The order of levels in a well with an algebraic tail in three dimensions

A particle in three dimensions has H = −∇² + V with V = −60/(1 + r²)² − 4/(1 + r²)³ (ħ²/2m = 1). Let E(n, ℓ) be the level with n radial nodes and angular momentum ℓ ≥ 0. Place E(1, 0) among the nodeless levels E(0, ℓ).

Bounds are rounded outwards (lower ones down, upper ones up). Percentages come from the rounded numbers as printed.

Sector ℓ = 0. Here ∇²ψ = ψ″ + 2ψ′/r, with weight r². Put y = 1/(1 + r²) ∈ (0, 1], so that y′ = −2ry², r² = 1/y − 1 and V = −60y² − 4y³. Let ξ = P exp(−∫W dr) have one node. States that vanish at ξ's node form a subspace of codimension one, on which Barta's argument works on each side, so E(1, 0) ≥ inf U with U = Hξ/ξ = V + div W − W² + (2WP′ − ∇²P)/P and div W = W′ + 2W/r. W is chosen to cancel the pole, and primes mean d/dr. Take P = y − 5/6 and W = 7ry. Then
  2WP′ − ∇²P = 36y³ − 30y² = 36y²(y − 5/6)
  V + div W − W² = −42y + 3y² − 4y³
  U = −42y + 39y² − 4y³
  U + 97/8 = 97/8 − 42y + 39y² − 4y³ = (y − 1/2)²(11 − 4y) + 24(y − 5/8)² ≥ 0
so E(1, 0) ≥ −97/8 > −12.13.

Take φ = y^(7/2) and the orthogonal χ = (y − 11/14)φ. Matrix elements are taken as (g, Hh) = ∫(g′h′ + Vgh). Averaging over the normalized φ², ⟨yⁿ⁺¹⟩/⟨yⁿ⟩ = (2n + 11)/(2(n + 7)), so ⟨y⟩ = 11/14, ⟨y²⟩ = 143/224, ⟨y³⟩ = 715/1344, ⟨y⁴⟩ = 2431/5376 and ⟨y⁵⟩ = 4199/10752. Then
  (φ, Hφ) = ⟨49y − 109y² − 4y³⟩ = 77/2 − 15587/224 − 715/336 = −22319/672
  (φ, Hχ) = ⟨−77y/2 + 2081y²/14 − 839y³/7 − 4y⁴⟩ = −121/4 + 297583/3136 − 599885/9408 − 2431/1344 = −2915/3136
  (χ, Hχ) = ⟨121y/4 − 32593y²/196 + 13319y³/49 − 943y⁴/7 − 4y⁵⟩ = 1331/56 − 4660799/43904 + 9523085/65856 − 2292433/37632 − 4199/2688 = −23321/87808
  ‖χ‖² = ⟨121/196 − 11y/7 + y²⟩ = 121/196 − 121/98 + 143/224 = 33/1568
The Ritz values solve (E + 22319/672)(E + 23321/1848) = 772475/18816, so E(0, 0) ≤ −16133/704 − √((152225/14784)² + 772475/18816) < −35.04 and E(1, 0) ≤ −16133/704 + √((152225/14784)² + 772475/18816) < −10.78.

Sector ℓ = 1, where ψ = rf(r) times a harmonic and the weight is r⁴. The state f = y^a has ⟨yⁿ⁺¹⟩/⟨yⁿ⟩ = (4a + 2n − 5)/(2(2a + n)), and kinetic energy 5a(4a − 5)/(2(2a + 1)). So ⟨H⟩ = 5a(4a − 5)/(2(2a + 1)) − 15(4a − 5)(4a − 3)/(2a(2a + 1)) − (4a − 1)(4a − 5)(4a − 3)/(8a(a + 1)(2a + 1)), which has a minimum near a = 4.76, and a = 5 gives E(0, 1) ≤ 375/22 − 765/22 − 323/176 = −313/16 < −19.56.

Sector ℓ = 2, where ψ = r²f(r) times a harmonic and the weight is r⁶. Here H ≥ inf U with U = V + div W − W² and div W = W′ + 6W/r. For W = 17ry/2,
  div W = 85y/2 + 17y² and W² = 289y/4 − 289y²/4
  U = −119y/4 + 117y²/4 − 4y³
  U + 33/4 = 33/4 − 119y/4 + 117y²/4 − 4y³ = (y − 1/2)²(107/12 − 4y) + (49/3)(y − 17/28)² ≥ 0
so E(0, 2) ≥ −33/4 = −8.25.

So E(0, 1) < E(1, 0) < E(0, 2), with −12.13 ≤ E(1, 0) ≤ −10.78, a width of 5.6% of its numerical height above E(0, 0). Numerically (uncertified), E(1, 0) ≈ −10.859, E(0, 0) ≈ −35.046, E(0, 1) ≈ −19.639 and E(0, 2) ≈ −7.660.